The order of the levels of a Coulomb-plus-logarithmic potential for charmonium

In the continuum in three dimensions, H = −0.625∇² + V(r), in GeV and GeV⁻¹, for two quarks of mass 1.6, with V(r) = −0.3/r + 0.6 ln r. A level's label starts with its number of radial nodes plus one. In what order do the lowest levels come, and how short a proof does each step have?

Bounds are rounded outwards (lower ones down, upper ones up), and each staircase's heights away from the curve that it bounds, sometimes with an extra margin. Gaps between levels come from the printed numbers.

At a fixed energy ε, w = √r times the radial function obeys w″ = Qw in the variable ln r, with Q = (ℓ + ½)² + 1.6r²(V − ε). By Sturm's theorem its zeros count the sector's levels below ε, and raising Q can only remove zeros. So a staircase above Q can prove that one level is below ε, and a staircase below Q that the next is above. The table lists consecutive levels from a validated integration, with the running number of states, not counting spin. It then gives the uncertified kinetic energy, the gap to the next level, between the middles of their intervals and relative to the lower one's kinetic energy, a separating ε, and the fewest steps found for the two staircases, with at most 60 each and round radii.

level | E between | states | ⟨T⟩ | gap | ε | steps
1s | 0.4164 and 0.4165 | 1 | 0.421 | 112% | 0.7 | 5 + 3
1p | 0.8897 and 0.8898 | 4 | 0.356 | 34% | 0.95 | 11 + 17
2s | 1.0121 and 1.0122 | 5 | 0.357 | 38% | 1.11 | 13 + 7
1d | 1.1495 and 1.1496 | 10 | 0.336 | 25% | 1.19 | 12 + 16
2p | 1.2325 and 1.2326 | 13 | 0.336 | 24% | 1.26 | 30 + 22
3s | 1.3131 and 1.3132 | 14 | 0.338 | 5.0% | – | none found
1f | 1.3299 and 1.3300 | 21 | 0.327 | 19% | 1.35 | 16 + 12
2d | 1.3924 and 1.3925 | 26 | 0.327 | 19% | 1.42 | 22 + 24
3p | 1.4542 and 1.4543 | 29 | 0.327 | – | – | –

Two of these pairs of staircases are written out below. On a step of height ±k², let a be k times its length in ln r. Then y = w′/w becomes k(y + k tanh a)/(k + y tanh a) for +k², and k(y − k tan a)/(k + y tan a) for −k². A finite first step starts w at y = k, and the last step adds a zero if it's entered with y < −k. A wall is an infinitely high step, which starts w at zero or ends the count. Each row gives the radius where a step ends, its height (proved in interval arithmetic), a, the new y and the zeros so far. The proof itself uses unrounded a and y.

For 1p < 0.95, Q = 2.25 − 0.48r − 1.52r² + 0.96r² ln r, and a staircase above Q must give at least one zero:
r | height | a | y | zeros
0.84 | 2.26 | – | 1.503 | 0
1.25 | 0.66 | 0.3229 | 1.114 | 0
1.65 | −0.39 | 0.1734 | 0.7653 | 0
2.05 | −1.37 | 0.2541 | 0.3944 | 0
2.55 | −2.22 | 0.3252 | −0.09915 | 0
3.8 | −3.01 | 0.6921 | −1.614 | 0
4.4 | −1.75 | 0.1939 | −2.464 | 0
5.1 | 0.95 | 0.1439 | −3.639 | 0
6.1 | 7.36 | 0.4857 | −6.110 | 0
8 | 28.9 | 1.458 | 65.32 | 1
∞ | wall | – | – | 1

For 2s > 0.95, Q = 0.01(25 − 48r − 152r² + 96r² ln r), and a staircase below Q must give at most one zero:
r | height | a | y | zeros
0.085 | 0.18 | – | 0.4243 | 0
0.18 | 0.06 | 0.1838 | 0.3565 | 0
0.285 | −0.11 | 0.1524 | 0.2623 | 0
0.39 | −0.31 | 0.1746 | 0.1515 | 0
0.51 | −0.56 | 0.2008 | −0.0007800 | 0
0.65 | −0.88 | 0.2275 | −0.2180 | 0
0.81 | −1.27 | 0.2480 | −0.5293 | 0
0.98 | −1.7 | 0.2484 | −0.9588 | 0
1.2 | −2.27 | 0.3051 | −1.793 | 0
1.55 | −3.14 | 0.4535 | −5.240 | 0
4.1 | −5.42 | 2.265 | −0.6586 | 1
4.6 | −4.5 | 0.2441 | −1.286 | 1
5.2 | −3.13 | 0.2169 | −1.996 | 1
5.9 | −0.56 | 0.09451 | −2.767 | 1
6.7 | 3.82 | 0.2485 | −3.496 | 1
8.3 | 10.77 | 0.7028 | −4.253 | 1
∞ | 31.51 | – | k ≈ 5.613 | 1

For 2s < 1.11, Q = 0.25 − 0.48r − 1.776r² + 0.96r² ln r, and a staircase above Q must give at least two zeros:
r | height | a | y | zeros
0.265 | 0.26 | – | 0.5099 | 0
0.48 | −0.09 | 0.1782 | 0.3490 | 0
0.67 | −0.55 | 0.2473 | 0.1446 | 0
0.86 | −1.04 | 0.2546 | −0.1165 | 0
1.1 | −1.58 | 0.3094 | −0.5341 | 0
1.4 | −2.31 | 0.3665 | −1.292 | 0
3 | −3.26 | 1.376 | 3.975 | 1
5.1 | −7.68 | 1.471 | −1.545 | 1
5.7 | −5.9 | 0.2702 | −2.692 | 1
6.5 | −1.98 | 0.1848 | −4.599 | 1
7.6 | 6.49 | 0.3983 | −11.48 | 1
10.5 | 48.28 | 2.246 | 7.612 | 2
∞ | wall | – | – | 2

For 1d > 1.11, Q = 6.25 − 0.48r − 1.776r² + 0.96r² ln r, and a staircase below Q must give no zeros:
r | height | a | y | zeros
1.65 | 1.93 | – | 1.389 | 0
2.3 | −0.02 | 0.04697 | 0.9458 | 0
2.95 | −1.59 | 0.3138 | 0.4315 | 0
5.5 | −2.81 | 1.044 | −1.700 | 0
6.6 | −0.61 | 0.1424 | −2.633 | 0
8.1 | 4.63 | 0.4407 | −3.532 | 0
∞ | 17.59 | – | k ≈ 4.194 | 0